A one-dimensional mixture of two Bose gases and one Fermi gas with contact repulsion

Spinless particles fill an infinite line, with ħ = 1, total density 1 and pair potentials λc δ(x − x′). We bound the ground-state energy per particle, E, at λ = 0.02, 0.2, 1 and 2.

Species | Density | Mass | c with A | c with B | c with C
A (boson) | 0.2 | 1 | 5 | 1 | 7
B (boson) | 0.7 | 0.5 | 1 | 6 | 1
C (fermion) | 0.1 | 1.25 | 7 | 1 | –

Bounds on E and e(γ) are rounded outwards (lower ones down, upper ones up). Gaps come from the printed numbers.

A Lieb–Liniger gas of density n, inverse mass μ and coupling g has the energy density μn³e(γ)/2, with γ = g/(μn). Here e rises from γ at weak coupling to π²/3, and is enclosed from its integral equation, at the unrounded γ. The lowest state of any symmetry is bosonic, so this is a lower bound for any set of species that share μ and g. Split H into such pieces, where the μ's of those that hold a species add to at most its 1/mass, and the g's of those that hold a pair to at most its λc. The pieces' energies add to a lower bound. Like fermions never meet, so their coupling counts as ∞.

λ | Piece | n | μ | g | γ | e(γ) ≥ | Energy
0.02 | ABC | 1 | 0.23 | 0.02 | 0.0870 | 0.07656 | 0.008804
0.02 | AC | 0.3 | 0.32 | 0.08 | 0.833 | 0.5547 | 0.002396
0.02 | B | 0.7 | 1.77 | 0.1 | 0.0807 | 0.07140 | 0.021674
0.02 | C | 0.1 | 0.25 | ∞ | ∞ | 3.289 | 0.000411
So E ≥ 0.03328. Unused coupling: AC 0.04.
0.2 | ABC | 1 | 0.36 | 0.2 | 0.556 | 0.39957 | 0.071923
0.2 | AC | 0.3 | 0.437 | 0.72 | 5.49 | 1.8462 | 0.010892
0.2 | A | 0.2 | 0.203 | 0.08 | 1.97 | 1.0400 | 0.000844
0.2 | B | 0.7 | 1.64 | 1 | 0.871 | 0.57436 | 0.161544
0.2 | C | 0.1 | 0.003 | ∞ | ∞ | 3.2898 | 0.000005
So E ≥ 0.2452. Unused coupling: AC 0.48.
1 | ABC | 1 | 0.46 | 1 | 2.17 | 1.109 | 0.2551
1 | AC | 0.3 | 0.339 | 3.2 | 31.5 | 2.909 | 0.0133
1 | A | 0.2 | 0.201 | 0.8 | 19.9 | 2.721 | 0.0022
1 | B | 0.7 | 1.54 | 5 | 4.64 | 1.706 | 0.4506
1 | C | 0.1 | 0.001 | ∞ | ∞ | 3.289 | 2×10⁻⁶
So E ≥ 0.721. Unused coupling: AC 2.8.
2 | ABC | 1 | 0.61 | 2 | 3.28 | 1.422 | 0.4337
2 | AC | 0.3 | 0.189 | 5.5 | 97.0 | 3.158 | 0.0081
2 | A | 0.2 | 0.201 | 2.5 | 62.2 | 3.088 | 0.0025
2 | B | 0.7 | 1.39 | 10 | 10.3 | 2.329 | 0.5552
2 | C | 0.1 | 0.001 | ∞ | ∞ | 3.289 | 2×10⁻⁶
So E ≥ 0.999. Unused coupling: AC 6.5.

From above, a group of species shares one Lieb–Liniger wavefunction, with μ averaged over its particles and g over its pairs. Groups that overlap are independent, and add the mean field λc n n′ for each two of their species.

λ | Group | n | μ | g | γ | e(γ) ≤ | Energy
0.02 | A | 0.2 | 1 | 0.1 | 0.500 | 0.3660 | 0.001464
0.02 | B | 0.7 | 2 | 0.12 | 0.0857 | 0.07555 | 0.025914
0.02 | C | 0.1 | 0.8 | ∞ | ∞ | 3.290 | 0.001316
Mean field adds 0.007000, so E ≤ 0.03570.
0.2 | A | 0.2 | 1 | 1 | 5.00 | 1.769 | 0.00708
0.2 | B | 0.7 | 2 | 1.2 | 0.857 | 0.5673 | 0.19458
0.2 | C | 0.1 | 0.8 | ∞ | ∞ | 3.290 | 0.00132
Mean field adds 0.07000, so E ≤ 0.2730.
1 | AC | 0.3 | 14/15 | ∞ | ∞ | 3.290 | 0.0415
1 | B | 0.7 | 2 | 6 | 4.29 | 1.642 | 0.5632
Mean field adds 0.2100, so E ≤ 0.815.
2 | AC | 0.3 | 14/15 | ∞ | ∞ | 3.290 | 0.0415
2 | B | 0.7 | 2 | 12 | 8.57 | 2.199 | 0.7543
Mean field adds 0.4200, so E ≤ 1.216.

Method | λ = 0.02 | λ = 0.2 | λ = 1 | λ = 2
E ≥, pieces of one species (0.03 s per λ) | 0.02869 | 0.2029 | 0.575 | 0.767
E ≥, pieces of up to two species (0.07 s) | 0.03300 | 0.2423 | 0.704 | 0.963
E ≥, pieces of up to three species (0.06 s) | 0.03328 | 0.2452 | 0.721 | 0.999
E ≤, all independent | 0.03570 | 0.2730 | 0.926 | 1.468
E ≤, one group | 2.76349 | 2.7635 | 2.764 | 2.764
E ≤, all apart | 0.07514 | 0.4430 | 1.245 | 1.692
E ≤, best grouping | 0.03570 | 0.2730 | 0.815 | 1.216
best gap/upper bound | 6.8% | 10% | 12% | 18%